Four strictly correlated electrons in a row of two model atoms

On a continuous line, the density ρ is a sum of normalized peaks, with weights 1 for exp(−2|x|) and 3 for exp(−2|x − 4|). Pairs at distance d repel with w = exp(−d/2). V is the least mean repulsion of any plan, a joint distribution of the four positions with density ρ.

Bounds on the repulsion are rounded outwards (lower ones down, upper ones up), but the terms of a sum to the nearest. Gaps come from the printed numbers.

Let N(x) be the mean number to the left of x. For falling, convex w, Seidl's plan is optimal (Colombo, De Pascale and Di Marino): draw t uniformly from (0, 1), and put the electrons where N(x) = t, t + 1, t + 2 and t + 3. It keeps the count in every interval as steady as whole numbers allow. Here the electrons' territories meet at x = 1.73, 3.80 and 4.20.

To bound its energy, cut t into K equal slices. Since w is convex, a pair's mean repulsion in a slice is at least w at its mean distance (Jensen), and at most the chord of w there, drawn across all distances that the positions' ranges allow (w at the least, if they are unbounded). For K = 5, with the chords from unrounded positions:
t | ranges of the positions | mean positions | repulsion ≥ | ≤
0 to 0.2 | −∞ to −0.46, 1.73 to 3.00, 3.80 to 3.89, 4.20 to 4.31 | −0.959, 2.569, 3.844, 4.257 | 0.1714 + 0.0906 + 0.0737 + 0.5286 + 0.4300 + 0.8134 ≥ 2.107 | 2.374
0.2 to 0.4 | −0.46 to −0.11, 3.00 to 3.34, 3.89 to 3.97, 4.31 to 4.46 | −0.266, 3.187, 3.928, 4.383 | 0.1779 + 0.1228 + 0.0978 + 0.6904 + 0.5499 + 0.7965 ≥ 2.435 | 2.449
0.4 to 0.6 | −0.11 to 0.11, 3.34 to 3.54, 3.97 to 4.03, 4.46 to 4.66 | −0.0006, 3.4478, 4.0001, 4.5527 | 0.1783 + 0.1353 + 0.1026 + 0.7587 + 0.5755 + 0.7586 ≥ 2.509 | 2.518
0.6 to 0.8 | 0.11 to 0.46, 3.54 to 3.69, 4.03 to 4.11, 4.66 to 5.01 | 0.263, 3.617, 4.072, 4.814 | 0.1869 + 0.1489 + 0.1027 + 0.7965 + 0.5496 + 0.6900 ≥ 2.474 | 2.488
0.8 to 1 | 0.46 to 1.73, 3.69 to 3.80, 4.11 to 4.20, 5.01 to ∞ | 0.882, 3.744, 4.156, 5.508 | 0.2391 + 0.1946 + 0.0990 + 0.8138 + 0.4140 + 0.5086 ≥ 2.269 | 2.683

Averaging over the slices, with the last upper bound standing for V in gap/V:
K | V ≥ | V ≤ | gap/V | time
1 | 2.33 | 4.27 | 82% | 0.01 s
2 | 2.34 | 2.87 | 22% | 0.01 s
5 | 2.3588 | 2.5024 | 6.1% | 0.03 s
20 | 2.3670 | 2.3874 | 0.86% | 0.09 s
100 | 2.36851 | 2.37083 | 0.098% | 0.5 s
500 | 2.368703 | 2.368997 | 0.012% | 2 s

The dual certificate is the Kantorovich potential u, whose slope at x is the leftward force from the other electrons when one is at x. With u(−∞) = 0, uncertified and from unrounded positions:
x | ρ | N(x) | the others | u′ | u
−1.5 | 0.050 | 0.025 | 2.1, 3.8, 4.2 | 0.15 | 0.32
−1 | 0.14 | 0.068 | 2.5, 3.8, 4.2 | 0.17 | 0.40
−0.5 | 0.37 | 0.184 | 3.0, 3.9, 4.3 | 0.19 | 0.49
0 | 1.0 | 0.501 | 3.5, 4.0, 4.5 | 0.21 | 0.59
0.5 | 0.37 | 0.817 | 3.7, 4.1, 5.1 | 0.23 | 0.70
1 | 0.14 | 0.936 | 3.8, 4.2, 5.6 | 0.28 | 0.83
1.5 | 0.070 | 0.985 | 3.8, 4.2, 6.3 | 0.33 | 0.98
2 | 0.073 | 1.018 | −1.7, 3.8, 4.2 | 0.29 | 1.13
2.5 | 0.16 | 1.071 | −1.0, 3.8, 4.2 | 0.38 | 1.30
3 | 0.41 | 1.202 | −0.5, 3.9, 4.3 | 0.49 | 1.51
3.5 | 1.1 | 1.551 | 0.1, 4.0, 4.6 | 0.58 | 1.79
4 | 3.0 | 2.500 | 0.0, 3.5, 4.5 | −0.07 | 1.96
4.5 | 1.1 | 3.448 | −0.1, 3.4, 4.0 | −0.73 | 1.71
5 | 0.41 | 3.797 | 0.4, 3.7, 4.1 | −0.63 | 1.37
5.5 | 0.15 | 3.925 | 0.9, 3.8, 4.2 | −0.52 | 1.08
6 | 0.055 | 3.973 | 1.3, 3.8, 4.2 | −0.42 | 0.85
6.5 | 0.020 | 3.990 | 1.6, 3.8, 4.2 | −0.33 | 0.67

Moving the peaks, with their shapes fixed (K = 200):
centres | V ≥ | V ≤
0, 2 | 3.0632 | 3.0645
0, 3 | 2.6416 | 2.6427
0, 6 | 2.09642 | 2.09730
0, 8 | 1.99556 | 1.99652